Free energy of the spin-½ XY antiferromagnet on the bilayer Lieb lattice with two types of bond at T = 6

The infinite bilayer Lieb lattice has sites A to F in each cell (x,y). With a bare letter meaning cell 0, the bonds of type 1 are the translates of A–C, A–C(−1,0), A–E, A–E(0,−1), B–D, B–D(−1,0), B–F, B–F(0,−1), C–D and E–F; those of type 2 are the translates of A–B. Each site has Pauli matrices X, Y, Z, and H is the sum of XᵢXⱼ + YᵢYⱼ over bonds of type 1 and 2 XᵢXⱼ + 2 YᵢYⱼ over bonds of type 2. Bound f = −T ln tr e^(−H/T) per site.

Bounds are rounded outwards (lower ones down, upper ones up). Gaps and their scale Δ come from the printed numbers, and Δ is rounded up.

Cover the lattice with copies of a tile of N sites. The product of their Gibbs states gives Nf ≤ −T ln tr e^(−H_tile/T) + ⟨cut bonds⟩ (Gibbs–Bogoliubov). For a lower bound, put bonds related by H's symmetries in one class, and divide each coupling in the tile by the share of its class that the tiles keep. H is then the mean of that tiling's symmetric images, and as f is concave in H, Nf is at least the scaled tile's free energy.

The tile 1 = A, 2 = B, 3 = C, 4 = D, 5 = E, 6 = F has these levels, with Sᶻ = ΣZᵢ/2.
Sᶻ = 0: −10.418, −6, −5.471, −1 − √17, −5.053, 1 − √17, −2, 0 (×6), 2, −1 + √17, 5.053, 1 + √17, 5.471, 6, 10.418
Sᶻ = ±1: the characteristic polynomial has the factor E⁴ − 92E² + 832, and the levels are −9.046, −2√11, −2√3 (×2), −3.189, 0 (×5), 3.189, 2√3 (×2), 2√11, 9.046
Sᶻ = ±2: on ↑↑↑↑↑↓, ↑↑↑↑↓↑, ↑↑↑↓↑↑, ↑↑↓↑↑↑, ↑↓↑↑↑↑, ↓↑↑↑↑↑, [0, 2, 0, 0, 2, 0; 2, 0, 0, 0, 0, 2; 0, 0, 0, 2, 2, 0; 0, 0, 2, 0, 0, 2; 2, 0, 2, 0, 0, 4; 0, 2, 0, 2, 4, 0] gives −6, −2, 0 (×2), 2, 6
Sᶻ = ±3: 0
With them unrounded, the trace is e^(1.74) + 2e^(1.51) + 2e^(1.11) + 3e^(1) + e^(0.91) + … ≈ 84.27, and the cut bonds average zero, so f ≤ −4.4340. Scaling 1–3, 2–4, 1–5, 2–6 by 2 makes the trace e^(2.55) + 2e^(2.28) + e^(1.61) + 3e^(1.46) + 2e^(1.37) + … ≈ 116.03, so f ≥ −4.7539.

These are the bounds from the tiles found to keep the most squared coupling, with times that leave out that search.
N | bonds kept | f ≥ | f ≤ | time
6 | 7 of 11 | −4.7539 | −4.4340 | 0.02 s
12 | 16 of 22 | −4.6691 | −4.4611 | 2 s

Now order the sites by y, then x, then letter. Give each a shield, a few earlier sites, and let h be its bonds to earlier sites. By strong subadditivity, f is at least the mean over sites of ⟨h⟩ − T[S(site and shield) − S(shield)]. Each term alone is at least −T ln λmax(R), where R is e^(−h/T) traced over the site.
A has the earlier neighbours C(−1,0), E(0,−1), and R has eigenvalues 2.000, 2.113 (×2), 2.226. Its shield then grows by D(−1,0), F(0,−1), E(1,−1).
B has the earlier neighbours A, D(−1,0), F(0,−1), and R has eigenvalues 2.073 (×2), 2.231 (×2), 2.352 (×2), 2.754 (×2). Its shield then grows by F(1,−1), E(1,−1).
C has the earlier neighbour A, and R = 2.056. Its shield then grows by E(1,−1), B, F(1,−1), E(2,−1).
D has the earlier neighbours C, B, and R has eigenvalues 2.000, 2.113 (×2), 2.226. Its shield then grows by F(1,−1), E(1,−1), F(2,−1).
E has the earlier neighbour A, and R = 2.056. Its shield then grows by B, E(−1,0), F(−1,0), E(−2,0).
F has the earlier neighbours E, B, and R has eigenvalues 2.000, 2.113 (×2), 2.226. Its shield then grows by F(−1,0), E(−1,0), F(−2,0).
So −ln(2.226 × 2.754 × 2.056 × 2.226 × 2.056 × 2.226) gives f ≥ −4.86. The Markov entropy decomposition instead minimizes that mean over density matrices that agree wherever their images under H's symmetries overlap, with shields grown to k sites. Its gap to the best tiling's f ≤ −4.4611 is given relative to Δ = 0.392, the most that the best lower bound lets f lie below −T ln 2.
k | unknown averages | f ≥ | gap/Δ | time
1 | 18 | −4.6783 | 55% | 0.2 s
2 | 20 | −4.5749 | 29% | 0.2 s
3 | 83 | −4.5610 | 25% | 0.3 s
4 | 242 | −4.5507 | 23% | 0.7 s
5 | 1206 | −4.5499 | 23% | 6 s

These are some uncertified averages in the density matrices that attain those bounds, with a dash where none of them holds the sites.
average | k = 1 | k = 2 | k = 5
⟨XX⟩ on A, C | −0.242 | −0.190 | −0.169
⟨XX⟩ on C, D | −0.238 | −0.186 | −0.177
⟨XX⟩ on A, B | −0.311 | −0.354 | −0.324
⟨XX⟩ on C(−1,0), E(0,−1) | 0.586 | 0.131 | 0.030
⟨XX⟩ on A, D(−1,0) | 0.530 | 0.172 | 0.077
⟨XX⟩ on A, E(1,−1) | – | −0.476 | −0.009

With translations as the only lattice symmetry, k = 4 gives −4.5528. For comparison, the high-temperature series −T ln 2 − (7/3)T⁻¹ + (7/6)T⁻³ is no bound. It is set beside the bounds on f here.
T | k = 4 ≥ | tiles ≤ | series
24 | −16.733 | −16.711 | −16.733
12 | −8.513 | −8.470 | −8.512
6 | −4.551 | −4.461 | −4.542
3 | −2.864 | −2.660 | −2.814
3/2 | −2.421 | −2.024 | −2.250